Kerr modes with pair hopping on an infinite decorated chain of three sites per cell

The a are boson annihilation operators, with no limit on the numbers n = a†a. H is the sum of h over all shifts of the site numbers by multiples of 3. Enclose the ground-state energy per cell, e₀, for
  (a) h = −2a₁†a₁ − 4a₂†a₂ − 2a₃†a₃ + 6a₁†²a₁² + 6a₂†²a₂² + 7a₃†²a₃² − (12a₁ + 12a₂ + 12a₃ + a₂†²a₁² + a₃†²a₁² + a₃†²a₂² + a₆†²a₃² + h.c.)
  (b) h = −4a₁†a₁ − 4a₂†a₂ + a₃†a₃ + 5a₁†²a₁² + 5a₂†²a₂² + 6a₃†²a₃² − (12a₁ + 12a₂ + 4a₃ + a₂†²a₁² + a₃†²a₁² + a₃†²a₂² + a₆†²a₃² + h.c.)

(a) With |A|² = A†A, put each term that changes the n's into a square:
  |a₁² − a₂²|² = a₁†²a₁² + a₂†²a₂² − (a₂†²a₁² + h.c.)
  |a₁² − a₃²|² = a₁†²a₁² + a₃†²a₃² − (a₃†²a₁² + h.c.)
  |a₂² − a₃²|² = a₂†²a₂² + a₃†²a₃² − (a₃†²a₂² + h.c.)
  |a₃² − a₆²|² = a₃†²a₃² + a₆†²a₆² − (a₆†²a₃² + h.c.)
  2|−3 + 2a₁|² = 18 + 8a₁†a₁ − (12a₁ + h.c.)
  2|−3 + 2a₂|² = 18 + 8a₂†a₂ − (12a₂ + h.c.)
  2|−3 + 2a₃|² = 18 + 8a₃†a₃ − (12a₃ + h.c.)
Since a†²a² = n(n − 1), what is left, up to shifts, is −54 and a function of each whole number n:
  4n₁(n₁ − 1) − 10n₁ ≥ −12, at n₁ = 2
  4n₂(n₂ − 1) − 12n₂ ≥ −16, at n₂ = 2
  3n₃(n₃ − 1) − 10n₃ ≥ −14, at n₃ = 2
The squares are nonnegative, so adding all this gives e₀ ≥ −96.

For an upper bound, take coherent states with α = (1.2, 1.2, 1.4) in every cell, which replace each a and a† by its α. Then ⟨h⟩ = −2·1.44 − 4·1.44 − 2·1.96 + 6·2.0736 + 6·2.0736 + 7·3.8416 − 24·1.2 − 24·1.2 − 24·1.4 − 2·2.0736 − 2·2.8224 − 2·2.8224 − 2·3.8416 = −75.1056.

Hence −96 ≤ e₀ ≤ −75.1056, a gap of 28% of the trial energy's depth below the vacuum (at 0).

(b) Take
  |a₁² − a₂²|² = a₁†²a₁² + a₂†²a₂² − (a₂†²a₁² + h.c.)
  (1/6)|2a₁² − 3a₃²|² = (2/3)a₁†²a₁² + (3/2)a₃†²a₃² − (a₃†²a₁² + h.c.)
  (1/6)|2a₂² − 3a₃²|² = (2/3)a₂†²a₂² + (3/2)a₃†²a₃² − (a₃†²a₂² + h.c.)
  |a₃² − a₆²|² = a₃†²a₃² + a₆†²a₆² − (a₆†²a₃² + h.c.)
  2|−3 + 2a₁|² = 18 + 8a₁†a₁ − (12a₁ + h.c.)
  2|−3 + 2a₂|² = 18 + 8a₂†a₂ − (12a₂ + h.c.)
  (1/3)|−4 + 3a₃|² = 16/3 + 3a₃†a₃ − (4a₃ + h.c.)
What is left, up to shifts, is −124/3 and
  (10/3)n₁(n₁ − 1) − 12n₁ ≥ −52/3, at n₁ = 2
  (10/3)n₂(n₂ − 1) − 12n₂ ≥ −52/3, at n₂ = 2
  n₃(n₃ − 1) − 2n₃ ≥ −2, at n₃ = 1
So e₀ ≥ −78.

For an upper bound, take coherent states with α = (1.4, 1.4, 1.2) in every cell. Then ⟨h⟩ = −4·1.96 − 4·1.96 + 1.44 + 5·3.8416 + 5·3.8416 + 6·2.0736 − 24·1.4 − 24·1.4 − 8·1.2 − 2·3.8416 − 2·2.8224 − 2·2.8224 − 2·2.0736 = −63.3024.

Hence −78 ≤ e₀ ≤ −63.3024, a gap of 23% of the trial energy's depth below the vacuum (at 0).